Bosons with density-assisted hopping on the kagome lattice at filling 1

Each site of the infinite kagome lattice (corner-sharing triangles) holds any number of bosons, n = b†b. A site has 4 neighbours.
H = −Σ_⟨ij⟩ K_ij + Σ u_i, with K_ij = b_i†b_j + (1/3)b_i†(n_i + n_j)b_j + h.c. and u = 10n(n − 1).
Bound e, the lowest energy per site at mean density ⟨n⟩ = 1.

Bounds and percentage ranges are rounded outwards (lower ends down, upper ends up), and the tail's coefficients down. Gaps and other percentages come from the printed numbers.

Anderson's bound writes H as a sum of overlapping cluster Hamiltonians h, each at least its lowest level. Single bonds need no chemical potential here. Each h conserves N = Σ n, so small N can be diagonalized (levels at or near the minimum are rounded down, to certified floors). For the tail of large N, h is bounded by a sum of one-site floors, since K_ij ≤ κ_i + κ_j with κ = (2/3)n + (2/3)n².
A bond has h = −K₁₂ + ¼(u₁ + u₂). On |1, 1⟩, |2, 0⟩ (symmetrized) it is [0, −8/3; −8/3, 5]. For N = 0…2 the lowest levels are 0, −1, −1.1553. For whole n the floor is (11/6)n² − (19/6)n ≥ 2n − 10/3 on each end, so h ≥ 2N − 20/3, which is at least −0.6667 from N = 3 on. So e ≥ 2 × (−1.1553) ≥ −2.311.

For the star of bonds around a site, let h be 0.63u − 3.43n at the centre, plus the mean of 0.37u − 0.2n − 2K over its 4 neighbours. For N = 0…10 the lowest levels are 0, −3.704, −4.333, −4.775, −5.025, −5.0299, −4.498, −3.598, −2.375, −0.826, 1.079. For whole n the floor is (149/30)n² − 11.064n ≥ 2n − 8.0974 on the centre and (71/120)n² − (157/120)n ≥ 2n − 4.6 on each of 4 tips, so h ≥ 2N − 26.4974, which is at least −4.4974 from N = 11 on. The stars add up to H with u replaced by u − 3.63n, so e ≥ 3.63 − 5.0299 ≥ −1.400.

Trial states bound e from above. The best Gutzwiller product of one-site states that was found has probabilities P(0), P(1), … ≈ 0.124, 0.757, 0.115, 0.004, <0.001, … with |⟨b⟩| = 0.76. From its unrounded amplitudes, on-site energy 2.563 and hopping −3.337 give e ≤ −0.774. Products of clusters of 2 sites, holding 1/4 of the bonds, give −0.818. Those of 3 sites, holding 1/2 of the bonds, give −0.882.

In the table, a cluster's bonds first have equal weights within a class, each with its share of its ends. Then each u, n and bond gets its own weight. The chemical potential is optimized for every entry. Sectors up to the listed N are certified one by one, on symmetric states, which hold the lowest level by Perron–Frobenius. A double star is a bond and every bond that touches it. A star's rim is the bonds among its tips. 'With all neighbours' adds every adjacent site, and all bonds among them. An asterisk means that the tail's floor is reached, so a higher N could do better. Gaps from the reweighted bounds to −0.882 are relative to T = 3.26, the size of the hopping energy in the cluster product.
clusters | sites | N ≤ | states in the largest sector | e ≥ (equal) | e ≥ (reweighted) | gap | seconds
bonds | 2 | 24 | 13 | −2.311 | −2.311 | 44% | 0.08
triangles | 3 | 6 | 7 | −1.808 | −1.808 | 28% | 0.04
stars | 5 | 11 | 121 | −1.447 | −1.400 | 16% | 0.3
stars with their rims | 5 | 11 | 230 | −1.504 | −1.400 | 16% | 0.4
double stars | 7 | 15 | 9176 | −1.343 | −1.284 | 12% | 4
bonds with all neighbours | 7 | 15 | 9176 | −1.407 | −1.284 | 12% | 3
triangles with all neighbours | 9 | 19 | 74856 | −1.362 | −1.215* | 10% | 45

For the triangles with all neighbours, leaving the weights of n, of u or of the bonds unoptimized gives −1.280, −1.341 or −1.358. With all weights free, also making equivalent sites agree on every P(n) up to n = 4 gives −1.214. Thus −1.214 ≤ e ≤ −0.882, and the Gutzwiller bound is too high by 3.3% to 14% of T.

With the hopping scaled by s, using reweighted stars with their rims:
s | e ≥ | Gutzwiller e ≤ | its largest |⟨b⟩|
1/4 | −0.053 | 0.000 | 0
1/2 | −0.256 | 0.000 | 0
3/4 | −0.691 | −0.121 | 0.55
5/4 | −2.342 | −1.726 | 0.85
As e is concave in s, the true hopping energy at s = 1 is at least (−2.342 + 0.882)/0.25 = −5.84 and at most (−0.882 + 0.256)/0.5 = −1.252.